A particle in an octomino

· · · A ·
· · · B ·
C D E F G
H · · · ·

A to H are unit squares. Bound the lowest eigenvalue λ of the continuum −∇² in the lettered region, with ψ = 0 on its walls. Which shared edges matter most to the lower bound?

Bounds are rounded outwards (lower ones down, upper ones up). Gaps and losses come from the printed bounds.

Enlarging the region lowers λ, so the enclosing 5×4 box gives λ ≥ π²(1/25 + 1/16) ≥ 1.011. Rounding it into a disc of the same area 8 also lowers it (Faber–Krahn), so λ ≥ 2.4048²π/8 ≥ 2.271. Along a wall-to-wall chord of length ℓ, the kinetic energy is at least π²/ℓ² per unit probability. Summed over the axis-parallel chords through a point, 1/ℓ² is 1/25 + 1/9 = 34/225 in F; 1/25 + 1/4 = 29/100 in C; 1/25 + 1 = 26/25 in D, E and G; 1/9 + 1 = 10/9 in A and B; 1/4 + 1 = 5/4 in H. So λ ≥ 34π²/225 ≥ 1.491.

The inscribed 5×1 rectangle CDEFG gives λ ≤ 26π²/25 ≤ 10.27. A better trial state mixes the normalized ground states of three rectangles, each extended by zero: u₁ on CDEFG (5×1, level 10.27), u₂ on ABF (1×3, level 10.97) and u₃ on CH (1×2, level 12.34). Where they overlap, (∫uᵢuⱼ, ∫∇uᵢ·∇uⱼ) is (0.163, 0.244) for u₁u₂; (0.104, 0.300) for u₁u₃. These are rounded to the safe side, and ψ = 10u₁ + 7u₂ + 2u₃ has ∫ψ² ≥ 179.98 and ∫|∇ψ|² ≤ 1660.05, so λ ≤ 9.224.

Hersch's method gives each shared edge its own number p, and adds p∫ψ² over that edge to the energy on one side and −p∫ψ² on the other, which changes nothing in total. Each square then separates into intervals with these Robin coefficients at their ends (∞ at walls), and λ is at least the lowest square's level. The table gives each interval's two coefficients and its ground state, with rounded constants and coordinates measured within the square, and adds up the exact levels, each rounded down.

square | x ends: ground state | y ends: ground state | level ≥
A | (∞, ∞): sin(πx) | (−1.7, ∞): sinh(1.55(1−y)) | 9.86 − 2.42 = 7.44
B | (∞, ∞): sin(πx) | (−1.6, 1.7): sinh(1.60(1−y) + 1.7) | 9.86 − 2.55 = 7.31
C | (∞, 0): sin(πx/2) | (1.7, ∞): sin(2.22(1−y)) | 2.46 + 4.94 = 7.40
D | (0, −1.4): cosh(1.54x) | (∞, ∞): sin(πy) | −2.36 + 9.86 = 7.50
E | (1.4, −1.5): cosh(1.51x + 1.7) | (∞, ∞): sin(πy) | −2.27 + 9.86 = 7.59
F | (1.5, 1.7): cos(1.58x − 0.76) | (∞, 1.6): sin(2.20y) | 2.49 + 4.83 = 7.32
G | (−1.7, ∞): sinh(1.55(1−x)) | (∞, ∞): sin(πy) | −2.42 + 9.86 = 7.44
H | (∞, ∞): sin(πx) | (∞, −1.7): sinh(1.55y) | 9.86 − 2.42 = 7.44

Hence λ ≥ 7.31, set by B. Subdividing tightens this. Each row below uses the optimal p on its grid for the lower bound, and Rayleigh–Ritz with piecewise biquadratic functions for the upper one. Graded parts grow as 1:3:5:… from both ends.

parts per side | numbers p | functions | lower | upper | gap/upper | time
1 | 7 | 15 | 7.37 | 8.25 | 11% | 7 ms
2 equal | 46 | 93 | 7.47 | 8.12 | 8.0% | 10 ms
4 equal | 220 | 441 | 7.72 | 8.04 | 4.0% | 30 ms
8 equal | 952 | 1905 | 7.87 | 8.02 | 1.9% | 0.1 s
8 graded | 952 | 1905 | 7.937 | 8.003 | 0.82% | 0.1 s
16 graded | 3952 | 7905 | 7.980 | 8.000 | 0.25% | 0.5 s

The certificate's 7.31 closes 88% of the gap between Faber–Krahn's 2.271 and the upper bound 8.000.

The undivided squares give 7.377 with optimal p. Here one edge at a time is held at p = 0, a plain Neumann cut, and the others are re-optimized.

edge | size of its best p | λ ≥ | loss
B–F | 1.58 | 5.546 | 1.831
F–G | 1.72 | 6.269 | 1.108
E–F | 1.57 | 6.291 | 1.086
C–H | 1.72 | 7.265 | 0.112
A–B | 1.72 | 7.292 | 0.085
D–E | 1.45 | 7.331 | 0.046
C–D | 0.03 | 7.377 | <0.001

The largest p, 1.72 at A–B (tied with two others), isn't the most needed: its two squares hold 18% of the best trial state, and those of B–F hold 79%.